Weighted clusters for the SU(3) Heisenberg model on the Shastry–Sutherland lattice, J = (1, 0.6)

SU(3) spins, each with three colours, sit on the infinite Shastry–Sutherland lattice (a square lattice with orthogonal diagonal dimers, equivalent to the tiling 3².4.3.4). Its 2D cell has four sites (A1 to A4), and A2(−1,0) is A2 shifted by (−1,0) cells. Each cell's ten bonds form two symmetry classes:
class 1, J₁ = 1: A1–A2, A1–A2(−1,0), A1–A3, A1–A3(0,1), A2–A4, A2–A4(0,1), A3–A4, A3–A4(−1,0) (making a connected net)
class 2, J₂ = 0.6: A1–A4(−1,1), A2–A3 (making dimers)
H = Σ J Pᵢⱼ counts each bond once. Pᵢⱼ swaps two sites' colours. Bound the ground-state energy per site, e.

Bounds are rounded outwards (lower ones down, upper ones up), and a tiny safety margin can shift even round values. Unless stated otherwise, gaps and percentages come from the printed numbers.

Let p₁, p₂ be the means of ⟨P⟩ over each class. Then e = 2p₁ + 0.3 p₂. The contents of Young diagrams with at most three rows show 4p₁ ≥ −2 on a four-arm star (A1, A2, A3, A2(−1,0), A3(0,1)) and 4p₁ + p₂ ≥ −2 on a five-arm star (A1, A2, A3, A2(−1,0), A3(0,1), A4(−1,1)). Multiplying by 0.2 and 0.3 and summing gives e ≥ −1.0000.

Any state bounds e from above. These repeat a unit along the given cell vectors, perhaps with commuting or disjoint gates on top, so that interval arithmetic can evaluate them on the infinite lattice.
optimized unit | repeated by | e ≤
twelve unentangled spins | (1,0) (0,3) | 10⁻⁶
two 10-site and one 4-site cluster | (2,0) (1,−3) | −0.4252
two 10-site and one 4-site cluster joined by eight 3-site gates | (2,0) (1,−3) | −0.5232

For Anderson's cluster bound, spread one cell's total couplings, 8 for p₁ and 1.2 for p₂, over the matching terms in a cluster, to make an operator W. Averaged over its symmetry copies, ⟨W⟩ = 4e in the ground state, so e ≥ λ/4 for its lowest eigenvalue λ. The weights can be tuned, and other terms added with weights that cancel over equivalent places, since neither changes that average. These are five of 38 clusters tried with tuned weights, each the best trade-off of bound and simplicity in its size range, except IV, picked as a weaker contrast:
I, a class-1 bond with three of its seven neighbours: A1, A2, A3, A4, A4(0,1)
II, A1 with its five neighbours and one further site: A1, A4(−1,1), A2, A3, A4, A2(−1,0), A3(0,1)
III, A1 with its five neighbours and three further sites: A1, A4(−1,1), A2, A3, A4, A2(−1,0), A3(0,1), A2(−1,1), A3(−1,1)
IV, a triangle with four of its eight neighbours and two further sites: A1, A2, A3, A4(−1,0), A4(0,1), A1(1,0), A1(0,−1), A2(−1,−1), A3(1,1)
V, a class-1 square with seven of its eight neighbours: A1, A2, A4(0,1), A3(0,1), A1(1,0), A3, A2(0,1), A4(−1,1), A2(−1,0), A3(1,1), A4

The table has certified lower bounds on e, with the number of free weights in brackets. The gap is from a row's best bound to the best trial state's energy, relative to 1.2899, that state's depth below the infinite-temperature energy 23/30.
cluster | sites | bonds by class | equal weights | tuned weights | added pair terms | added three-site terms | gap | seconds
I | 5 | 5+1 | −1.1606 | −1.1501 (4) | none free | −1.1501 (6) | 49% | 0.2
II | 7 | 8+2 | −1.1975 | −0.9312 (4) | −0.9290 (5) | −0.9135 (9) | 30% | 0.4
III | 9 | 10+3 | −1.1638 | −0.8990 (6) | −0.8793 (10) | −0.8737 (27) | 27% | 2
IV | 9 | 10+3 | −1.3475 | −1.0529 (5) | −1.0529 (8) | −1.0350 (21) | 40% | 1
V | 11 | 14+4 | −1.0570 | −0.8561 (16) | −0.8332 (44) | not run | 24% | 22
On V, tuned weights close 38% of the gap from −1.0570 and added pair terms 4.3%. The 7 sites of II beat the 9 of IV by 0.1215.

Number the sites of V from 1 to 11. Each row's terms share its weight evenly.
for | terms | equal weight | mean in a ground state of that W | tuned weight
p₁ | 1–2 | 4/7 | 0.006 | 1.293
p₁ | 1–4 | 4/7 | −0.060 | 0.827
p₁ | 1–6 | 4/7 | −0.037 | 0.401
p₁ | 1–9 | 4/7 | −0.747 | 0.601
p₁ | 2–3 | 4/7 | 0.023 | 1.402
p₁ | 2–5 | 4/7 | −0.154 | 0.444
p₁ | 2–11 | 4/7 | −0.775 | 0.664
p₁ | 3–4 | 4/7 | −0.622 | 0.842
p₁ | 3–7 | 4/7 | −0.749 | 0.478
p₁ | 3–10 | 4/7 | −0.271 | 0.691
p₁ | 4–8 | 4/7 | −0.092 | 0.171
p₁ | 5–10 | 4/7 | −0.873 | 0.06
p₁ | 6–11 | 4/7 | −0.867 | 0.041
p₁ | 8–9 | 4/7 | −0.832 | 0.085
p₂ | 1–8 | 0.3 | −0.862 | 0.277
p₂ | 2–6 | 0.3 | −0.830 | 0.345
p₂ | 3–5 | 0.3 | −0.042 | 0.478
p₂ | 4–7 | 0.3 | −0.837 | 0.1
Equal weights let p₁ be −0.873 on 5–10 but 0.023 on the equivalent 2–3. Tuning gives these two terms the weights 0.060 and 1.4, and both means become −0.362 in a mixture of the tuned W's lowest states. For the Young diagrams [4,4,3], [5,3,3], [7,2,2], [6,3,2], [5,4,2], W's lowest levels are −3.4244, −3.4241, −3.4235, −3.3806, −3.3531, and no other sector goes below the least of them. With these rounded weights, interval Cholesky factorization proves W ≥ −3.4244, so e ≥ −0.8561.

That optimum still tells apart operators that the lattice makes equivalent. Added terms equalize the sets (a), (b) and (c) in turn, each the best of up to four tried, using 17 of the 28 further free weights.
set | added terms | mean just before its turn | weight
(a) | P on 1–10 | 0.194 | 0.051
(a) | P on 3–9 | 0.234 | 0.192
(a) | P on 4–11 | −0.081 | −0.078
(a) | P on 9–11 | −0.115 | −0.079
(a) | P on 10–11 | −0.055 | −0.086
(b) | P on 1–7 | 0.339 | −0.146
(b) | P on 2–8 | 0.405 | −0.013
(b) | P on 3–6 | 0.409 | 0.081
(b) | P on 4–5 | 0.361 | −0.034
(b) | P on 5–6 | 0.673 | 0.085
(b) | P on 5–7 | 0.641 | 0.06
(b) | P on 6–8 | 0.646 | 0.013
(b) | P on 7–8 | 0.632 | −0.046
(c) | P on 1–5 | 0.386 | −0.029
(c) | P on 2–7 | 0.387 | 0.044
(c) | P on 2–9 | 0.420 | 0.043
(c) | P on 3–8 | 0.379 | 0.006
(c) | P on 3–11 | 0.450 | 0.079
(c) | P on 4–6 | 0.289 | −0.099
(c) | P on 4–10 | 0.339 | −0.044
The 18 earlier weights are now 1.218, 0.715, 0.524, 0.542, 1.363, 0.555, 0.646, 0.8, 0.594, 0.719, 0.068, 0.1, 0.112, 0.044, 0.301, 0.328, 0.548, 0.023. With this rounding, W ≥ −3.3397, so e ≥ −0.8350, a gain of 0.0211. With unrounded weights, the three steps bring 58%, 31% and 11% of the gain. The table's −0.8332 comes from a separate certificate, with all 44 free weights tuned to seven decimals.

The best lower bound is the table's entry for V with added pair terms, whose certificate isn't printed. So −0.8332 ≤ e ≤ −0.5232, which is 0.5232 to 0.8332 below the unentangled state's 0. Diagonalizing 8 sites with periods (1,1) (1,−1) gives an uncertified −0.5000, which the upper bound rules out for the infinite lattice.
uncertified mean | optimum of cluster V | best trial state | difference × coefficient in e
p₁ | −0.3494 | −0.2160 | 0.2668
p₂ | −0.4476 | −0.3038 | 0.0431
The last column adds up to 0.3099, which differs from cluster V's gap of 0.3100 owing to rounding.

Retuning cluster III, without added terms, at other values of J₂ gives these bounds, beside its uncertified means:
J₂ | e ≥ | p₁ | p₂
0 | −0.9767 | −0.49 | 0.64
0.2 | −0.9196 | −0.48 | 0.48
0.4 | −0.8879 | −0.45 | 0.03
0.8 | −0.9300 | −0.39 | −0.38
1 | −0.9743 | −0.36 | −0.50
1.4 | −1.1002 | −0.31 | −0.70